Replacing an exponential by a rational function for an exponential well on the half-line

(a) A particle on the half-line x > 0, with ψ(0) = 0, has H = −d²/dx² + V with V = 1/x − 40e^(−x) (ħ²/2m = 1). E₀ is its lowest energy. Enclose E₀ using only rational arithmetic for the lower bound.
(b) As in (a), with V = 1/x − 80e^(−x).
(c) As in (a), with V = 1/x − 150e^(−x).

Bounds are rounded outwards (lower ones down, upper ones up). Gaps and percentages come from the rounded numbers as printed.

(a) Writing ψ = xf(x) makes f a radial function in 3 dimensions, with ∇²f = f″ + 2f′/x and weight x².

For real W(x), integrating ‖f′ + Wf‖² by parts gives H = A†A + U, with A = d/dx + W and U = V + div W − W², where div W = W′ + 2W/x (it is enough to treat f that vanish near x = 0). As A†A ≥ 0, E₀ ≥ inf U, and a number lies under U if the difference can be written with no negative term. Cutting the series of e^x makes the well deeper, so V may be replaced by a rational function under it.

With V ≥ 1/x − 40/(1 + x) and W = (8x + 1)/(2(x + 1)),
  div W − W² = −(64x³ − 16x² − 49x − 4)/(4x(x + 1)²)
  x(x + 1)²(U + 97/5) = 17x³/5 + 19x²/5 − 127x/20 + 2 = (x − 1/2)²(17x/5 + 36/5) + 1/5 ≥ 0
so E₀ ≥ −97/5 = −19.4.

With V ≥ 1/x − 40/(1 + x + x²/2) and W = 2(33x − 2)/(5(x² + 2x + 2)),
  div W − W² = −2(2013x³ − 924x² − 962x + 40)/(25x(x² + 2x + 2)²)
  x(x² + 2x + 2)²(U + 163/10) = 163x⁵/10 + 331x⁴/5 − 2666x³/25 + 1308x²/25 − 246x/25 + 4/5 = (x − 1/2)²[(x − 1/4)²(163x/10 + 533/20) + 64(x − 1/8)² + 73x/800 + 171/320] + 7x²/25 + 331x/800 ≥ 0
so E₀ ≥ −163/10 = −16.3.

Upper bound. With the true V, f = e^(−ax) has ⟨H⟩ = a² + a − 40(2a/(2a + 1))³, least near a = 2.21. For a = 2, E₀ ≤ 4 + 2 − 40(4/5)³ = −362/25 = −14.48.

So −16.30 ≤ E₀ ≤ −14.48, a gap of 36% of the kinetic energy (5.02). Numerically (uncertified) E₀ ≈ −15.303. On the same scale the lower bounds −19.40 and −16.30 miss it by 82% and 20%, and the upper by 16%.

(b) With V ≥ 1/x − 80/(1 + x) and W = (6x + 1)/(x + 1),
  div W − W² = −2(18x³ − 9x − 1)/(x(x + 1)²)
  x(x + 1)²(U + 46) = 10x³ + 13x² − 14x + 3 = (x − 2/5)²(10x + 18) + 3(x − 1/5)² ≥ 0
so E₀ ≥ −46.

With V ≥ 1/x − 80/(1 + x + x²/2) and W = 2(32x − 1)/(3(x² + 2x + 2)),
  div W − W² = −8(488x³ − 128x² − 142x + 3)/(9x(x² + 2x + 2)²)
  x(x² + 2x + 2)²(U + 245/6) = 245x⁵/6 + 493x⁴/3 − 2368x³/9 + 1156x²/9 − 202x/9 + 4/3 = (x − 3/20)²[(x − 1/2)²(245x/6 + 2585/12) + 2(x − 3/2)² + 221x/1440 + 391/432] + 8189x²/4320 + 15757x/192000 ≥ 0
so E₀ ≥ −245/6 > −40.84.

Upper bound. With the true V, f = e^(−ax) has ⟨H⟩ = a² + a − 80(2a/(2a + 1))³, least near a = 3.04. For a = 3, E₀ ≤ 9 + 3 − 80(6/7)³ = −13164/343 < −38.37.

So −40.84 ≤ E₀ ≤ −38.37, a gap of 27% of the kinetic energy (9.27). Numerically (uncertified) E₀ ≈ −39.780. On the same scale the lower bounds −46.00 and −40.84 miss it by 67% and 11%, and the upper by 15%.

(c) With V ≥ 1/x − 150/(1 + x) and W = (19x + 2)/(2(x + 1)),
  div W − W² = −(361x³ − 114x − 8)/(4x(x + 1)²)
  x(x + 1)²(U + 193/2) = 25x³/4 + 44x² − 23x + 3 = (x − 1/4)²(25x/4 + 377/8) + 11x/64 + 7/128 ≥ 0
so E₀ ≥ −193/2 = −96.5.

With V ≥ 1/x − 150/(1 + x + x²/2) and W = (126x − 1)/(4(x² + 2x + 2)),
  div W − W² = −(15372x³ − 2268x² − 3015x + 16)/(16x(x² + 2x + 2)²)
  x(x² + 2x + 2)²(U + 89) = 89x⁵ + 357x⁴ − 2179x³/4 + 1047x²/4 − 761x/16 + 3 = (x − 1/2)²[(323761/768)(x − 96/569)² + 89x³ + 6479x²/768] + 16x⁴ + 21x³/4 ≥ 0
so E₀ ≥ −89.

Upper bound. With the true V, f = e^(−ax) has ⟨H⟩ = a² + a − 150(2a/(2a + 1))³, least near a = 3.96. For a = 4, E₀ ≤ 16 + 4 − 150(8/9)³ = −20740/243 < −85.3.

So −89.0 ≤ E₀ ≤ −85.3, a gap of 24% of the kinetic energy (15.6). Numerically (uncertified) E₀ ≈ −87.80. On the same scale the lower bounds −96.5 and −89.0 miss it by 56% and 7.7%, and the upper by 16%.